5 particles with the Coulomb repulsion 1/r in a periodic 2D cell

5 identical classical particles lie in a periodic cell of area 5, which is a 1 : √2 rectangle. They and their images interact by v(r) = 1/r, in a uniform neutralizing background. Enclose e₀, the least value of the energy per particle e.

Bounds, including those on the frustration, are rounded outwards (lower ones down, upper ones up). Gaps come from the printed bounds.

The edges are 1.88, 2.659, and the wave exp(2πik·x) with indices (n₁ n₂) has k² = q/7.071, where q = 2n₁² + n₂². Take Ewald's split v = s + w with s = erfc(√π r)/r, and let a hat denote the Fourier transform. Then e = b + ½ Σ s(r) + ½ Σ m ŵ(k). The first sum is over a particle's partners and images, averaged over particles, and the second over k ≠ 0, with m = |Σ exp(2πik·x)|²/25. The constant is b = [−ŝ(0) − w(0)]/2 = −2. Both sums are nonnegative, and a particle's own images give 1.30×10⁻⁶, so e₀ ≥ −2.0000.

A Bravais lattice fits if its reciprocal basis has integer indices with determinant ±5. The best found are:
basis | q | first three r (partners) | ½ Σ s | ½ Σ m ŵ | e, at most
(1 2) (2 −1) | 6, 9 | 0.921 (2), 1.128 (2), 1.247 (2) | 0.02834 | 0.02834 | −1.9433
(1 1) (2 −3) | 3, 17 | 0.651 (2), 1.303 (2), 1.551 (2) | 0.1584 | 0.1584 | −1.683
(1 0) (0 5) | 2, 25 | 0.532 (2), 1.064 (2), 1.595 (2) | 0.3504 | 0.3504 | −1.299
(0 1) (5 0) | 1, 50 | 0.376 (2), 0.752 (2), 1.128 (2) | 1.003 | 1.003 | 0.01
None of 304 numerical descents beats the first.

Following Delsarte and Yudin, move a function g(x) = Σ g_k cos(2πk·x)/5 from the first sum to the second. Both stay nonnegative if g lies below s summed over images and g_k ≥ −ŵ(k), and the bound rises by [g₀ − g(0)]/2. Linear programs find g, and Taylor bounds on boxes prove the inequality. Gaps are relative to the 0.0567 between b and the upper bound. Unused waves have g_k = 0, so their ½ Σ m ŵ is dropped, which is listed for the best trial on the same scale. The relaxed (dual) optimum can give an unused wave an impossible m ≤ −0.002, and the first with k² < 5.5 is named.
q up to | waves | lower bound | gap | dropped | violated | seconds
2 | 4 | −1.9864 | 76% | 50% | m(1 1) = −0.20 | 0.1
4 | 10 | −1.9779 | 61% | 50% | m(0 4) = −0.44 | 0.2
6 | 14 | −1.9628 | 34% | 9.9% | m(0 4) = −0.44 | 0.09
12 | 30 | −1.9541 | 19% | under 0.1% | m(0 4) = −0.44 | 0.2
22 | 50 | −1.9515 | 14% | under 0.1% | m(1 6) = −0.067 | 0.3
34 | 78 | −1.9514 | 14% | under 0.1% | m(1 6) = −0.068 | 0.07
So −1.9514 ≤ e₀ ≤ −1.9433.

Some waves of the best certificate, with m averaged over those related by symmetry (uncertified; 0 means zero within the solvers' tolerance):
indices | number | q | k | ŵ | ŵ + g_k | m, relaxed | m, trial
(0 1) | 2 | 1 | 0.376 | 0.920 | 0.932 | 0 | 0
(1 0) | 2 | 2 | 0.532 | 0.343 | 0.334 | 0 | 0
(1 1) | 4 | 3 | 0.651 | 0.157 | 0.136 | 0 | 0
(0 2) | 2 | 4 | 0.752 | 0.0790 | 0.0500 | 0 | 0
(1 2) | 4 | 6 | 0.921 | 0.0227 | 0 | 0.36 | 0.50
(2 0) | 2 | 8 | 1.064 | 0.00721 | 0 | 0.41 | 0
(0 3) | 2 | 9 | 1.128 | 0.00415 | 0 | 0.21 | 0
(2 1) | 4 | 9 | 1.128 | 0.00415 | 0 | 0.39 | 0.50
(1 3) | 4 | 11 | 1.247 | 0.00142 | 0 | 0.58 | 0.50
(2 2) | 4 | 12 | 1.303 | 0.000839 | 0.00026 | 0 | 0
Over all waves, and from unrounded values, the trial's ½ Σ (ŵ + g_k) m is under 1% of the gap, and its pairs' s − g is the rest.

The infinite triangular crystal has e = −1.9605. This cell provably frustrates it, by between 0.0091 and 0.018 per particle.